Proving Temple's hypothesis for ¹Σ⁺, ³Σ⁺, ³Π and ¹Π in BH⁴⁺ at R = 0.3 bohr

Two electrons move in the continuum around fixed nuclei: B and H are a distance R apart, where R = 0.3. In atomic units Ĥ = h₁ + h₂ + 1/r₁₂, with h = −∇²/2 − 5/r_B − 1/r_H. Energies omit the nuclear repulsion, 5/0.3 ≈ 16.667. The point group is C∞v, of whose rotations about the z axis only multiples of 45° are used to sort the states. In each of the sectors ¹Σ⁺ (totally symmetric), ³Σ⁺, ³Π (transforming like x) and ¹Π, the levels are E₀ ≤ E₁ ≤ …, with each multiplet counted once. How much repulsion must a bound on E₁ keep for Temple's inequality to bound E₀?

Bounds are rounded outwards (lower ones and ρ down, upper ones up). Gaps and widths come from the printed numbers, and the gaps are rounded up.

For a normalized ψ of K symmetrized correlated Gaussians, λ = ⟨Ĥ⟩ is an upper bound and r = (Ĥ − λ)ψ is the residual. If λ < ρ ≤ E₁, then (Ĥ − E₀)(Ĥ − ρ) ≥ 0, which gives Temple's E₀ ≥ λ − ‖r‖²/(ρ − λ). Even with half its kinetic energy, h is certified to stay above −29. So with T the electrons' kinetic energy and any s > 0, Ĥ + c ≥ (T + s)/2 for c = 58 + s/2. Dividing the product by Ĥ + c discounts the residual's short wavelengths, and gives the weighted bound E₀ ≥ λ − μ(ρ + c)/(ρ − λ) for a certified μ ≥ 2⟨r|(T + s)⁻¹|r⟩. Both norms are rounded up far enough to cover the rounding of λ.

The states of h below −0.96 are counted by the eigenvalues above 1 of its Birman–Schwinger kernel. Expanding that in 1300 Sturmians, with a bound on the rest, shows that eigenvalue number 31 is at most 0.876, so there are only 30: 10×σ + 6×π + 3×δ + φ. Gaussian orbitals |i⟩ approximate those, and 5×σ + 3×π + δ more, marked °, allow for correlation. Bounds on their residuals prove h ≥ Σ eᵢ|i⟩⟨i| − 0.96(1 − P), where P projects on all 43. These are the main ones used below, with their radius about the centre of charge, their mean inverse distance from each kind of centre (which shows where they sit) and their e:

orbital | √⟨r²⟩ | ⟨1/r_B⟩ | ⟨1/r_H⟩ | e
1σ | 0.329 | 5.16 | 3.17 | −15.542
2σ | 0.882 | 1.59 | 1.81 | −4.721
1π | 0.938 | 1.45 | 1.36 | −4.391
3σ | 1.15 | 1.38 | 1.10 | −4.167
4σ | 2.2 | 0.69 | 0.75 | −2.061
2π | 1.9 | 0.67 | 0.67 | −2.006
3π | 2.3 | 0.65 | 0.63 | −1.968
6σ | 2.5 | 0.63 | 0.55 | −1.899
7σ | 4.0 | 0.38 | 0.41 | −1.151
4π | 3.7 | 0.38 | 0.38 | −1.128
6π | 4.1 | 0.37 | 0.36 | −1.112
10σ | 4.4 | 0.36 | 0.32 | −1.082
11σ° | 2.2 | 1.09 | 1.23 | −0.233
7π° | 2.2 | 1.08 | 1.00 | −0.199
12σ° | 2.1 | 1.34 | 1.13 | −0.022
15σ° | 0.48 | 9.15 | 3.00 | 13.455

Without repulsion a configuration has its bare energy, the sum of its e. A state with an electron outside P is only known to lie above −15.542 − 0.96 = −16.502, a ceiling on every bound from these orbitals. Bazley's projection restores part of the repulsion: by Cauchy–Schwarz, 1/r₁₂ is at least the operator that is (Q r₁₂ Q)⁻¹ on a set Q of configurations and 0 elsewhere, so that replacement lowers every level. A bound is set either by an eigenvalue of the matrix inside Q or by something left outside. Q starts from the lowest two configurations. Each later step adds the lowest one outside if that holds the bound down, and otherwise the one that gains most at that step. The first few give a certificate: with their bare energies D on a diagonal and a rounded matrix M ≥ Q r₁₂ Q, completing squares in D + M⁻¹ − x leaves as many negative ones as there are eigenvalues below x. That is done with the exact M⁻¹ and shown rounded, without terms under 0.0005, and rounding M and x can leave it a little below the table's row for the same configurations. The conclusions use each table's last row, and not these short certificates. Each table also shows how far below λ the two bounds on E₀ fall with that ρ, rounded up.

¹Σ⁺ has 15·16/2 (σ⊗σ) + 9·10/2 (π⊗π) + 4·5/2 (δ⊗δ) + 1·2/2 (φ⊗φ) = 176 configurations. With K = 128 (13 s), λ = −27.9594434, ‖r‖² = 3.19, s = 20, c = 68 and μ = 5.90×10⁻⁶.

added to Q | its bare energy | ρ set by | ρ | ρ − λ | Temple gap | weighted gap
nothing |  | 1σ 2σ | −20.263 | 7.6964434 | 0.415 | 0.0000366
(1σ)² | −15.542 − 15.542 = −31.084 | 1σ 2σ | −20.263 | 7.6964434 | 0.415 | 0.0000366
1σ 2σ | −15.542 − 4.721 = −20.263 | 1σ 3σ | −19.709 | 8.2504434 | 0.387 | 0.0000346
1σ 3σ | −15.542 − 4.167 = −19.709 | Q's matrix | −19.054 | 8.9054434 | 0.359 | 0.0000325
1σ 4σ | −15.542 − 2.061 = −17.603 | Q's matrix | −19.010 | 8.9494434 | 0.357 | 0.0000323
1σ 11σ° | −15.542 − 0.233 = −15.775 | Q's matrix | −18.980 | 8.9794434 | 0.356 | 0.0000323
1σ 7σ | −15.542 − 1.151 = −16.693 | Q's matrix | −18.948 | 9.0114434 | 0.354 | 0.0000322
all 176 |  | Q's matrix | −18.821 | 9.1384434 | 0.350 | 0.0000318

Dropping the repulsion already gives ρ > λ. For the first three, with x = −19.056:

rows of M | rows of M⁻¹, to four decimals | diagonal of D + M⁻¹ − x
0.417  −0.041  −0.115 | 2.4789  0.1065  0.2551 | −9.5491
−0.041  0.830  0.052 | 0.1065  1.2130  −0.0464 | 0.0060
−0.115  0.052  1.096 | 0.2551  −0.0464  0.9414 | 0.2884

The quadratic form is about −9.549(v₁ − 0.011v₂ − 0.027v₃)² + 0.295(v₃ − 0.147v₂)² + 0.0008v₂². Outside Q nothing is below 1σ 4σ at −17.603, so E₁ ≥ −19.056, against the table's −19.054.

³Σ⁺ has 15·14/2 (σ⊗σ) + 9·8/2 (π⊗π) + 4·3/2 (δ⊗δ) = 147 configurations. With K = 256 (49 s), λ = −18.99251, ‖r‖² = 2.75, s = 20, c = 68 and μ = 1.25×10⁻⁵.

added to Q | its bare energy | ρ set by | ρ | ρ − λ | Temple gap | weighted gap
nothing |  | 1σ 3σ | −19.709 | −0.71649 | no bound | no bound
1σ 2σ | −15.542 − 4.721 = −20.263 | Q's matrix | −19.151 | −0.15849 | no bound | no bound
1σ 3σ | −15.542 − 4.167 = −19.709 | Q's matrix | −18.807 | 0.18551 | 14.9 | 0.00332
1σ 6σ | −15.542 − 1.899 = −17.441 | Q's matrix | −18.781 | 0.21151 | 13.1 | 0.00291
1σ 12σ° | −15.542 − 0.022 = −15.564 | Q's matrix | −18.761 | 0.23151 | 11.9 | 0.00266
1σ 10σ | −15.542 − 1.082 = −16.624 | Q's matrix | −18.742 | 0.25051 | 11.0 | 0.00246
1σ 15σ° | −15.542 + 13.455 = −2.087 | Q's matrix | −18.733 | 0.25951 | 10.6 | 0.00238
all 147 |  | Q's matrix | −18.696 | 0.29651 | 9.28 | 0.00208

In this order it takes two configurations to lift ρ above λ. For the first three, with x = −18.781:

rows of M | rows of M⁻¹, to four decimals | diagonal of D + M⁻¹ − x
0.899  −0.041  −0.004 | 1.1143  0.0431  0.0076 | −0.3677
−0.041  1.116  −0.313 | 0.0431  0.9321  0.1230 | 0.0041
−0.004  −0.313  2.373 | 0.0076  0.1230  0.4376 | 1.7776

The quadratic form is about 1.778(v₃ + 0.004v₁ + 0.069v₂)² − 0.368(v₁ − 0.116v₂)² + 0.0005v₂². Outside Q nothing is below 1σ 4σ at −17.603, so E₁ ≥ −18.781.

³Π has 15·9 (σ⊗π) + 9·4 (π⊗δ) + 4·1 (δ⊗φ) = 175 configurations. With K = 128 (19 s), λ = −18.71254, ‖r‖² = 4.23, s = 20, c = 68 and μ = 3.67×10⁻⁵. This ψ also reaches ³Φ, which Bazley's bound puts above −16.502.

added to Q | its bare energy | ρ set by | ρ | ρ − λ | Temple gap | weighted gap
nothing |  | 1σ 2π | −17.548 | 1.16454 | 3.64 | 0.00159
1σ 1π | −15.542 − 4.391 = −19.933 | 1σ 2π | −17.548 | 1.16454 | 3.64 | 0.00159
1σ 2π | −15.542 − 2.006 = −17.548 | 1σ 3π | −17.510 | 1.20254 | 3.52 | 0.00155
1σ 3π | −15.542 − 1.968 = −17.510 | Q's matrix | −17.016 | 1.69654 | 2.50 | 0.00111
1σ 7π° | −15.542 − 0.199 = −15.741 | Q's matrix | −16.997 | 1.71554 | 2.47 | 0.00110
1σ 6π | −15.542 − 1.112 = −16.654 | Q's matrix | −16.984 | 1.72854 | 2.45 | 0.00109
1σ 4π | −15.542 − 1.128 = −16.670 | Q's matrix | −16.970 | 1.74254 | 2.43 | 0.00108
all 175 |  | Q's matrix | −16.950 | 1.76254 | 2.40 | 0.00107

Dropping the repulsion already gives ρ > λ. For the first three, with x = −17.017:

rows of M | rows of M⁻¹, to four decimals | diagonal of D + M⁻¹ − x
0.939  −0.034  −0.274 | 1.1068  0.0180  0.1411 | −1.8092
−0.034  1.774  0.040 | 0.0180  0.5642  −0.0082 | 0.0332
−0.274  0.040  2.144 | 0.1411  −0.0082  0.4846 | −0.0084

The quadratic form is about −1.809(v₁ − 0.010v₂ − 0.078v₃)² + 0.0334(v₂ − 0.204v₃)² + 0.0012v₃². Outside Q nothing is below 1σ 4π at −16.670, so E₁ ≥ −17.017, against the table's −17.016.

¹Π has 15·9 (σ⊗π) + 9·4 (π⊗δ) + 4·1 (δ⊗φ) = 175 configurations. With K = 128 (16 s), λ = −18.56777, ‖r‖² = 3.32, s = 20, c = 68 and μ = 3.64×10⁻⁵. This ψ also reaches ¹Φ, which Bazley's bound puts above −16.502.

added to Q | its bare energy | ρ set by | ρ | ρ − λ | Temple gap | weighted gap
nothing |  | 1σ 2π | −17.548 | 1.01977 | 3.26 | 0.00181
1σ 1π | −15.542 − 4.391 = −19.933 | 1σ 2π | −17.548 | 1.01977 | 3.26 | 0.00181
1σ 2π | −15.542 − 2.006 = −17.548 | 1σ 3π | −17.510 | 1.05777 | 3.14 | 0.00174
1σ 3π | −15.542 − 1.968 = −17.510 | Q's matrix | −17.003 | 1.56477 | 2.13 | 0.00119
1σ 7π° | −15.542 − 0.199 = −15.741 | Q's matrix | −16.984 | 1.58377 | 2.10 | 0.00118
1σ 4π | −15.542 − 1.128 = −16.670 | Q's matrix | −16.978 | 1.58977 | 2.09 | 0.00117
1σ 6π | −15.542 − 1.112 = −16.654 | Q's matrix | −16.968 | 1.59977 | 2.08 | 0.00117
all 175 |  | Q's matrix | −16.945 | 1.62277 | 2.05 | 0.00115

Dropping the repulsion already gives ρ > λ. For the first three, with x = −17.004:

rows of M | rows of M⁻¹, to four decimals | diagonal of D + M⁻¹ − x
0.880  −0.037  −0.300 | 1.1944  0.0212  0.1675 | −1.7346
−0.037  1.774  0.039 | 0.0212  0.5643  −0.0073 | 0.0203
−0.300  0.039  2.134 | 0.1675  −0.0073  0.4923 | −0.0137

The quadratic form is about −1.735(v₁ − 0.012v₂ − 0.097v₃)² + 0.0206(v₂ − 0.257v₃)² + 0.0011v₃². Outside Q nothing is below 1σ 4π at −16.670, so E₁ ≥ −17.004, against the table's −17.003.

Below, E₀ is enclosed by λ and the smallest gap. Separate Ritz calculations bound E₁ from above. The width of E₀'s enclosure is given relative to the ionization energy (the ion's ground energy, from a separate trial function, less this level's upper bound: −15.541 + 27.959 = 12.418 for ¹Σ⁺, −15.541 + 18.992 = 3.451 for ³Σ⁺, −15.541 + 18.712 = 3.171 for ³Π, −15.541 + 18.567 = 3.026 for ¹Π).

sector | leading configurations of E₀ → E₁ (uncertified) | E₀ | width | E₁ | E₁ − E₀
¹Σ⁺ | (1σ)² (99%) → 1σ 2σ (94%) | [−27.9594752, −27.9594434] | 0.00026% | [−18.821, −18.776] | [9.138, 9.184]
³Σ⁺ | 1σ 2σ (95%) → 1σ 3σ (95%) | [−18.99459, −18.99251] | 0.060% | [−18.696, −18.688] | [0.296, 0.307]
³Π | 1σ 1π (97%) → 1σ 3π (81%) | [−18.71361, −18.71254] | 0.034% | [−16.95, −16.936] | [1.762, 1.778]
¹Π | 1σ 1π (95%) → 1σ 2π (93%) | [−18.56892, −18.56777] | 0.038% | [−16.945, −16.923] | [1.622, 1.646]

The second Ritz value of ψ's Gaussians, −18.375 in ¹Σ⁺, −16.899 in ³Π and −16.867 in ¹Π, is above E₁ and would be a false ρ. The lowest triplet is ³Σ⁺, as the same methods give ³Π ≥ −18.71361, ³Δ ≥ −16.936 and at least −16.502 in every other sector.